Weighted clusters for a compass–Heisenberg-type model on the triangle-decorated honeycomb lattice, K = (1, 1), J = 0.1

Spins 1/2 with Pauli matrices σ = (X, Y, Z) sit on the infinite honeycomb lattice with an extra site joined to both ends of every bond. Its 2D cell has five sites (A1, A2, B1 to B3), and A2(−1,0) is A2 shifted by (−1,0) cells. Each cell's nine bonds form two symmetry classes:
class 1, K₁ = 1: x-bonds A1–A2, A1–A2(−1,0), A1–A2(0,−1) (original bonds, making a connected net)
class 2, K₂ = 1: y-bonds A1–B1, A1–B2, A1–B3(−1,0); z-bonds A2–B1(0,1), A2–B2, A2–B3 (making a connected net)
H = Σ K σᵞᵢσᵞⱼ + J Σ σᵢ·σⱼ counts each bond once, with J = 0.1. Here γ is the bond's own axis. Bound the ground-state energy per site, e.

Bounds are rounded outwards (lower ones down, upper ones up). Gaps and percentages come from the printed numbers.

Let k₁, k₂ be the means of ⟨σᵞσᵞ⟩ over each class and c₁, c₂ those of ⟨σ·σ⟩ over each class. Then e = 0.6 k₁ + 1.2 k₂ + 0.06 c₁ + 0.12 c₂. A symmetry that permutes the bonds' axes permutes X, Y and Z with them, by a rotation that includes time reversal if the permutation is odd. One bond is diagonal in Bell states, with levels −1.3, −0.9, 1.1, 1.1. Term by term, e ≥ −(9/5) × 1.3 = −2.3400.

Any state bounds e from above. These repeat a unit along the given cell vectors, perhaps with commuting or disjoint gates on top, so that interval arithmetic can evaluate them on the infinite lattice.
optimized unit | repeated by | e ≤
five unentangled spins | (1,0) (0,1) | −0.99 + 10⁻⁶
five spins with 9 commuting gates exp(−iθSᶻSᶻ), one a bond, in local axes | (1,0) (0,1) | −1.0561
one 15-site cluster | (1,1) (1,−2) | −1.0693
one 15-site cluster joined by three 4-site gates | (1,0) (1,−3) | −1.0834

For Anderson's cluster bound, spread one cell's total couplings, 3 for k₁, 6 for k₂, 0.3 for c₁ and 0.6 for c₂, over the matching terms in a cluster, to make an operator W. Averaged over its symmetry copies, ⟨W⟩ = 5e in the ground state, so e ≥ λ/5 for its lowest eigenvalue λ. The weights can be tuned, and other terms added with weights that cancel over equivalent places, since neither changes that average. These are six of 44 clusters tried with tuned weights, each the best trade-off of bound and simplicity in its size range, except V, picked as a weaker contrast:
I, B1 with its two neighbours: B1, A1, A2(0,−1)
II, A1 with four of its six neighbours and two further sites: A1, B1, B3(−1,0), A2(−1,0), A2(0,−1), B2(−1,0), B2(0,−1)
III, A1 with its six neighbours and two further sites: A1, B2, A2, B1, B3(−1,0), A2(−1,0), A2(0,−1), B3(0,−1), B1(−1,1)
IV, A1 with its six neighbours and four further sites: A1, B2, A2, B1, B3(−1,0), A2(−1,0), A2(0,−1), B2(−1,0), B2(0,−1), A1(−1,0), A1(0,−1)
V, B1 with its two neighbours and eight further sites: B1, A1, A2(0,−1), A2, A1(0,−1), A2(−1,0), A1(1,−1), A1(1,0), A1(−1,0), A2(1,−1), A2(−1,−1)
VI, B1 with its two neighbours and ten further sites: B1, A1, A2(0,−1), B2(0,−1), B3(0,−1), A1(0,−1), A1(1,−1), B2, B3(−1,0), A2, A2(−1,0), B2(1,−1), B3(−1,−1)

The table has certified lower bounds on e, with the number of free weights in brackets. The gap is from a row's best bound to the best trial state's energy, relative to that energy's magnitude, 1.0834.
cluster | sites | bonds by class | equal weights | tuned weights | added pair terms | added four-site terms | gap | seconds
I | 3 | 1+2 | −1.1526 | none free | none free | not run | 6.4% | <0.1
II | 7 | 2+6 | −1.2840 | −1.1435 (4) | −1.1398 (17) | −1.1358 (67) | 4.8% | 0.5
III | 9 | 3+8 | −1.2257 | −1.1327 (10) | −1.1264 (41) | not run | 4.0% | 0.8
IV | 11 | 5+10 | −1.1345 | −1.1229 (14) | −1.1167 (70) | not run | 3.1% | 8
V | 11 | 11+2 | −1.4966 | −1.1526 (6) | −1.1526 (26) | not run | 6.4% | 3
VI | 13 | 5+12 | −1.1927 | −1.1206 (16) | not run | not run | 3.4% | 18
On IV, tuned weights close 23% of the gap from −1.1345 and added pair terms 12%. The 9 sites of III beat the 11 of V by 0.0262.

Number the sites of IV from 1 to 11. Each row's terms share its weight evenly.
for | terms | equal weight | mean in a ground state of that W | tuned weight
k₁ | 1–3 | 0.6 | −0.536 | 0.352
k₁ | 1–6, 1–7 | 1.2 | −0.538 | 1.901
k₁ | 6–10, 7–11 | 1.2 | −0.510 | 0.747
k₂ | 1–2 | 0.6 | −0.534 | 0.432
k₂ | 1–4, 1–5 | 1.2 | −0.560 | 1.785
k₂ | 2–3 | 0.6 | −0.628 | 0.363
k₂ | 4–7, 5–6 | 1.2 | −0.581 | 1.722
k₂ | 6–8, 7–9 | 1.2 | −0.480 | 0.977
k₂ | 8–10, 9–11 | 1.2 | −0.689 | 0.721
c₁ | 1–3 | 0.06 | −0.378 | 0.048
c₁ | 1–6, 1–7 | 0.12 | −0.448 | 0.182
c₁ | 6–10, 7–11 | 0.12 | −0.240 | 0.07
c₂ | 1–2 | 0.06 | −0.365 | 0.059
c₂ | 1–4, 1–5 | 0.12 | −0.598 | 0.199
c₂ | 2–3 | 0.06 | −1.350 | 0.035
c₂ | 4–7, 5–6 | 0.12 | −0.874 | 0.163
c₂ | 6–8, 7–9 | 0.12 | 0.133 | 0.081
c₂ | 8–10, 9–11 | 0.12 | −2.111 | 0.063
Equal weights let c₂ be −2.111 on 8–10 but 0.133 on the equivalent 6–8. Tuning gives these two terms the weights 0.032 and 0.041, and both means become −0.731 in a mixture of the tuned W's lowest states. With these rounded weights, interval Cholesky factorization proves W ≥ −5.6147, so e ≥ −1.1230. The table's −1.1229 comes from a separate certificate, with the weights tuned to seven decimals.

That optimum still tells apart operators that the lattice makes equivalent. Added terms equalize the set below, the best of up to four tried, using two of the 56 further free weights.
added terms | mean beforehand | weight
X₂X₅, X₂X₄ | −0.122 | −0.0139
X₄X₅ | −0.054 | 0.0249
X₄X₉, X₅X₈ | −0.188 | −0.011
The 18 earlier weights are now 0.3809, 1.8741, 0.745, 0.4668, 1.7532, 0.3896, 1.7042, 0.9718, 0.7144, 0.052, 0.1761, 0.0719, 0.0568, 0.196, 0.0354, 0.161, 0.0851, 0.0657. With this rounding, W ≥ −5.6131, so e ≥ −1.1227, a gain of 0.0003. The table's −1.1167 comes from a separate certificate, with all 70 free weights tuned to seven decimals.

The best lower bound is the table's entry for IV with added pair terms, whose certificate isn't printed. So −1.1167 ≤ e ≤ −1.0834, which is 0.0934 to 0.1267 below the unentangled state's −0.99. Diagonalizing 15 sites with periods (1,1) (1,−2) gives an uncertified −1.0981.
uncertified mean | optimum of cluster IV | best trial state | difference × coefficient in e
k₁ | −0.5197 | −0.5082 | 0.0069
k₂ | −0.5760 | −0.5603 | 0.0188
c₁ | −0.4854 | −0.5142 | −0.0017
c₂ | −0.7036 | −0.6286 | 0.0090
The last column adds up to 0.0330, which differs from cluster IV's gap of 0.0333 owing to rounding.

Retuning cluster IV, without added terms, at other values of J gives these bounds, beside its uncertified means:
J | e ≥ | k₁ | k₂ | c₁ | c₂
−0.5 | −0.8285 | 0.01 | −0.47 | −0.01 | 0.47
−0.3 | −0.8130 | −0.27 | −0.60 | −0.46 | 0.04
−0.1 | −0.9218 | −0.52 | −0.58 | −0.59 | −0.39
0.3 | −1.3751 | −0.44 | −0.59 | −0.28 | −0.98
0.5 | −1.6571 | −0.35 | −0.60 | −0.16 | −1.14
0.9 | −2.2648 | −0.24 | −0.60 | −0.06 | −1.27
Used as a trial state at another J, the original ground state has energy e + (0.6 c₁ + 1.2 c₂)(J − 0.1), which can't be below that row's bound. Since e ≤ −1.0834, J = 0.5 gives 0.6 c₁ + 1.2 c₂ ≥ (−1.6571 + 1.0834)/0.4 ≥ −1.435 and J = −0.1 gives 0.6 c₁ + 1.2 c₂ ≤ (−0.9218 + 1.0834)/(−0.2) ≤ −0.808.